Finite-size gap criteria for an AKLT chain with biaxial anisotropy

On an infinite chain with the Cartesian spin-1 states |x⟩, |y⟩, |z⟩, Ω has amplitudes ⋯A(s₁)A(s₂)⋯, where
A(x) = [[0,3], [3,0]]
A(y) = [[0,5], [−5,0]]
A(z) = [[6,0], [0,−6]]
In H = Σhᵢ, each h projects 2 adjacent sites on the kernel of their density matrix in Ω. Bound the bulk gap Δ.

All bounds are rounded outwards (lower ones down, upper ones up). The percentage width comes from the printed bounds, as does the factor after “at least”, which is rounded down.

The entries of A(s₁)A(s₂) give the 2-site states that occur in Ω:
(1,1): 9|xx⟩ − 15|xy⟩ + 15|yx⟩ − 25|yy⟩ + 36|zz⟩
(1,2): −18|xz⟩ − 30|yz⟩ + 18|zx⟩ + 30|zy⟩
(2,1): 18|xz⟩ − 30|yz⟩ − 18|zx⟩ + 30|zy⟩
(2,2): 9|xx⟩ + 15|xy⟩ − 15|yx⟩ − 25|yy⟩ + 36|zz⟩
They span 4 of 9 dimensions. Products of length 2 span all 2×2 matrices and 3 sites have exactly 4 zero-energy states. So on any longer stretch those differ only by their end indices, and Ω is the infinite chain's only one. The range of h is the orthogonal complement, spanned by these vectors:
4|xx⟩ − |zz⟩; |xx⟩ + 9|yy⟩ + 6|zz⟩
|xy⟩ + |yx⟩
|xz⟩ + |zx⟩
|yz⟩ + |zy⟩

H² is H plus anticommutators, and only those of overlapping terms can be negative. Projectors obey {h₁,h₂} ≥ −c(h₁ + h₂), where c² is the largest eigenvalue x < 1 of h₁h₂. Its distinct blocks with such an x above 0:
On the 7 states connected to |xxx⟩ h₁ and h₂ have ranks 4 and 4; (1002001x − 211600)(4x − 1)(x − 1)² = 0; x = 1/4
On the 7 states connected to |xxy⟩ h₁ and h₂ have ranks 4 and 4; (1002001x − 35344)(4x − 1)(x − 1)² = 0; x = 1/4
On the 7 states connected to |xxz⟩ h₁ and h₂ have ranks 4 and 4; (4008004x − 87025)(4x − 1)(x − 1)² = 0; x = 1/4
On the 6 states connected to |xyz⟩ h₁ and h₂ have ranks 3 and 3; (4x − 1)²(x − 1) = 0; x = 1/4
So c ≤ 1/2: H² ≥ (1 − 2c)H just fails.

Finite-size criteria. Let εₘ be the least nonzero level of m consecutive terms. Here ε₆ ≥ 0.1358, so for weights wⱼ the translates of (Σwⱼhⱼ)² sum to at least ε₆(Σwⱼ)²H/6, by Cauchy–Schwarz. That sum counts the products of terms n apart with weight qₙ = Σwⱼwⱼ₊ₙ. Compared with q₁H², it lacks only products of commuting terms, which are ≥ 0, and h² = h bounds its excess.
Knabe's flat weights: w = (1, 1, 1, 1, 1, 1), q = (6, 5, 4, 3, 2, 1), so 5H² + H ≥ (6²/6)·0.1358H, which is empty unless ε₆ > 1/6.
Gosset and Mozgunov's j(m + 1 − j): w = (3, 5, 6, 6, 5, 3), q = (140, 126, 96, 61, 30, 9), so 126H² + 14H ≥ (28²/6)·0.1358H, and Δ ≥ 0.0297.

The transfer map E(X) = ΣA(s)XA(s)ᵀ is [[36,34], [34,36]] on X₁₁,X₂₂ and [[−36,−16], [−16,−36]] on X₁₂,X₂₁. From (x + 52)(x + 20)(x − 2)(x − 70) = 0 its top eigenvalue is λ = 70, with left eigenvector L = diag(1, 1) and right R = diag(1, 1). The next in modulus is −52, so the correlation length is 3.36.

One site has density matrix [[9,0,0], [0,25,0], [0,0,36]]/70. A single mode Σₓe^(ikx)(Oₓ − ⟨O⟩)Ω is orthogonal to Ω, so Δ is at most its energy f/S, where f and S are the Fourier sums over all x of ⟨O₀†HOₓ⟩ and of the connected Cₓ = ⟨O₀†Oₓ⟩. Leaving out each O that repeats a bound:
O | ⟨O⟩ | C₀, C₁, C₂ | f | k | S | Δ ≤
|x⟩⟨x| | 9/70 | 549/4900, 0, 0 | 0.1438 − 0.08032 cos k | 0 | 549/4900 | 0.567
|x⟩⟨y| | 0 | 5/14, −9/196, −9/6860 | 39175/98098 − (7075/49049) cos k | 0 | 125/476 | 34/35
|x⟩⟨z| | 0 | 18/35, −81/1225, 162/8575 | 0.575 − 0.0461 cos k | π | 612/875 | 0.889
|y⟩⟨y| | 5/14 | 45/196, 0, 0 | 0.405 − 0.0541 cos k | 0 | 45/196 | 1.53
|y⟩⟨z| | 0 | 18/35, −9/49, 234/1715 | 0.583 − 0.0543 cos k | π | 68/35 | 0.329
|z⟩⟨x| | 0 | 9/70, −81/1225, 162/8575 | 0.1091 − 0.07602 cos k | π | 549/1750 | 0.591
|z⟩⟨y| | 0 | 5/14, −9/49, 234/1715 | 0.303 − 0.0479 cos k | π | 25/14 | 0.197
|z⟩⟨z| | 18/35 | 306/1225, 0, 0 | 0.436 − 0.0633 cos k | 0 | 306/1225 | 1.50
Optimizing a plane wave of one tensor B that replaces the A's on 1, 2, 3, 4, 5 sites (8, 24, 72, 216, 648 parameters, 2 s) gives Δ ≤ 0.04242, 0.04230, 0.04230, 0.04230, 0.04230 at k = π.

The lower bounds from each length follow, except Knabe's, which is never positive. A semidefinite program also finds a γ for which H² − γH splits into positive m-term pieces and positive distant products, so Δ ≥ γ.
m | largest matrix | εₘ ≥ | Gosset–Mozgunov | unknowns in the program | γ | seconds
2 | 7 | 1/2 | none | 6 | none | 0.01
3 | 21 | 0.3152 | 0.0211 | 78 | 0.0361 | 0.03
4 | 61 | 0.2215 | 0.0255 | 780 | 0.04149 | 0.5
5 | 183 | 0.1685 | 0.0280 | 7260 | 0.04212 | 77
6 | 547 | 0.1358 | 0.0297 | – | not run | 1

So 0.04212 ≤ Δ ≤ 0.04230, a width of 0.43% of the upper bound. The level ε₆ exceeds Δ by a factor of at least 3.2.

Multiplying A(x) by t and rebuilding h gives these brackets, from γ on 4 terms and B on 4 sites:
t | correlation length | Δ
1/3 | 30.5 | 0.000520 to 0.000538
1/2 | 13.5 | 0.00263 to 0.00272
1 | 3.36 | 0.0414 to 0.0423
2 | 1.38 | 0.201 to 0.203
3 | 2.30 | 0.0791 to 0.0856